Sturmian bounds for H₆⁵⁺ as a piece of the body-centred cubic lattice

Nuclei 1–6, each of charge 1, are fixed at (0,1,0), (0,3,0), (1,0,1), (1,2,1), (2,1,0) and (3,2,1), in units of 2/√3. An electron in ℝ³, at distances r₁, …, r₆ from them, has H = −½Δ − 1/r₁ − … − 1/r₆ in atomic units. We enclose its ground energy E.

Bounds are rounded outwards (lower ones down, upper ones up), and the ratios Mv/v up for E's lower bound and down for its upper one. Gaps and percentages of −E come from the printed bounds.

The point group is C₁, and no two sites are equivalent. The table gives the distances Rᵢⱼ, the potential of the other charges Zⱼ, and ⟨H⟩ (rounded up) in each nucleus's own 1s orbital. Distances, overlaps and matrices are shown rounded, but used unrounded.
site | to 1 | to 2 | to 3 | to 4 | to 5 | to 6 | Σ Zⱼ/Rᵢⱼ | 1s energy
1 | 0 | 2.31 | 2 | 2 | 2.31 | 3.83 | 2.13 | −2.54
2 | 2.31 | 0 | 3.83 | 2 | 3.27 | 3.83 | 1.76 | −2.21
3 | 2 | 3.83 | 0 | 2.31 | 2 | 3.27 | 2.00 | −2.42
4 | 2 | 2 | 2.31 | 0 | 2 | 2.31 | 2.37 | −2.75
5 | 2.31 | 3.27 | 2 | 2 | 0 | 2 | 2.24 | −2.64
6 | 3.83 | 3.83 | 3.27 | 2.31 | 2 | 0 | 1.76 | −2.21
Site 4 gives E ≤ −2.75, and merging all 6 units of charge gives E ≥ −18.

In the inner product of −½Δ + k²/2, k/rᵢ = Σₙ Pᵢₙ/n, where Pᵢₙ projects on the n² Sturmians of shell n about site i (hydrogen orbitals, all with exponent k). So H ≥ −k²/2 exactly when K = Σ ZᵢPᵢₙ/n is at most k (Birman–Schwinger). Past shell N, replacing 1/n by 1/(N+1) raises K and gives a lower bound on E, while replacing it by 0 gives an upper bound. As Σₙ Pᵢₙ = 1, either leaves a finite matrix.

For N = 1, K ≤ 3 + ½Σ ZᵢPᵢ₁, and that sum's nonzero eigenvalues are those of Mᵢⱼ = S(Rᵢⱼ)Zⱼ, with the overlap S(R) = (1+kR)e^(−kR). For a positive v, the top one lies between the least and greatest (Mv)ᵢ/vᵢ (Collatz–Wielandt). At k = 3.55, S(2) = 0.0067, S(2.31) = 0.0025 and the rest are under 0.0005. With v = 1 the greatest ratio is 1.026. So K ≤ 3 + 1.026/2 ≤ 3.55, and E ≥ −6.30125.
For the upper bound, K ≥ Σ ZᵢPᵢ₁. At k = 1.55, S(2) = 0.185, S(2.31) = 0.128, S(3.27) = 0.038 and S(3.83) = 0.018. Here are M and a v:
M | 1 | 2 | 3 | 4 | 5 | 6 | v | Mv/v
1 | 1 | 0.128 | 0.185 | 0.185 | 0.128 | 0.018 | 4 | 1.684
2 | 0.128 | 1 | 0.018 | 0.185 | 0.038 | 0.018 | 3 | 1.584
3 | 0.185 | 0.018 | 1 | 0.128 | 0.185 | 0.038 | 4 | 1.617
4 | 0.185 | 0.185 | 0.128 | 1 | 0.185 | 0.128 | 5 | 1.622
5 | 0.128 | 0.038 | 0.185 | 0.185 | 1 | 0.185 | 5 | 1.568
6 | 0.018 | 0.018 | 0.038 | 0.128 | 0.185 | 1 | 3 | 1.614
So K reaches 1.568 ≥ 1.55, and E ≤ −1.20125.

More shells, with k tuned, give these bounds in interval arithmetic.
N | functions | tail 6/(N+1) | lower | upper | gap/(−E) | time
1 | 6 | 3 | −6.16 | −1.25 | 161% | 50 ms
2 | 30 | 2 | −3.78 | −1.94 | 60% | 50 ms
3 | 84 | 3/2 | −3.22 | −2.53 | 23% | 50 ms
4 | 180 | 6/5 | −3.12 | −2.89 | 7.5% | 80 ms
6 | 546 | 6/7 | −3.079 | −3.044 | 1.1% | 0.4 s
8 | 1224 | 2/3 | −3.072 | −3.056 | 0.52% | 2.7 s
9 | 1710 | 3/5 | −3.070 | −3.059 | 0.36% | 6.0 s
From N = 6 to 9 the gap falls like N^−2.9. The upper bound passes site 4's −2.75 by N = 4. An uncertified Ritz calculation in 294 Gaussians gives −3.066.

A cut only misprices the weight beyond it. Here, uncertified, are the N = 9 trial state's weights ⟨Pᵢₙ⟩ in percent, the Gaussians' ⟨1/rᵢ⟩ = −∂E/∂Zᵢ, and the same derivative of the N = 2 lower bound.
site | n=1 | 2 | 3 | 4 | 5 | 6 | n>6 | ⟨1/rᵢ⟩ | at N=2
1 | 13.2 | 26.6 | 34.2 | 19.6 | 3.5 | 1.1 | 1.8 | 0.659 | 1.13
2 | 2.3 | 9.2 | 24.8 | 33.8 | 20.6 | 5.5 | 3.8 | 0.435 | 0.882
3 | 8.6 | 21.8 | 35.3 | 25.4 | 5.7 | 1.0 | 2.2 | 0.588 | 1.07
4 | 28.9 | 35.5 | 25.4 | 7.9 | 0.6 | 0.7 | 1.0 | 0.862 | 1.28
5 | 19.0 | 30.8 | 31.4 | 14.5 | 2.0 | 0.8 | 1.5 | 0.740 | 1.21
6 | 2.3 | 9.1 | 24.8 | 34.0 | 20.6 | 5.4 | 3.8 | 0.435 | 0.882
So ⟨−½Δ⟩ ≈ −3.066 + 0.659 + 0.435 + 0.588 + 0.862 + 0.740 + 0.435 ≈ 0.65. Cutting only some sites from 6 shells to 2 drops the lower bound from −3.079 to −3.213 for {2} (4.4% of −E), −3.213 for {6} (4.4%), −3.147 for {3} (2.2%), −3.133 for {1} (1.8%), −3.119 for {5} (1.3%) and −3.103 for {4} (0.78%).

Multiplying every length by t, at N = 6, with the nuclear repulsion U ≥ 6.127/t:
t | E | gap/(−E) | E + U at least
0.25 | [−8.099, −8.086] | 0.16% | 16.4
0.5 | [−5.167, −5.149] | 0.35% | 7.08
0.75 | [−3.840, −3.815] | 0.66% | 4.32
1 | [−3.079, −3.044] | 1.1% | 3.04
1.25 | [−2.586, −2.537] | 1.9% | 2.31
1.5 | [−2.243, −2.174] | 3.2% | 1.84
2 | [−1.82, −1.68] | 8.3% | 1.24
E rises with t (Lieb–Simon), so each row's lower bound holds out to the next, starting from −18 at t = 0. That keeps E + U above hydrogen's −0.5 for all t ≤ 2.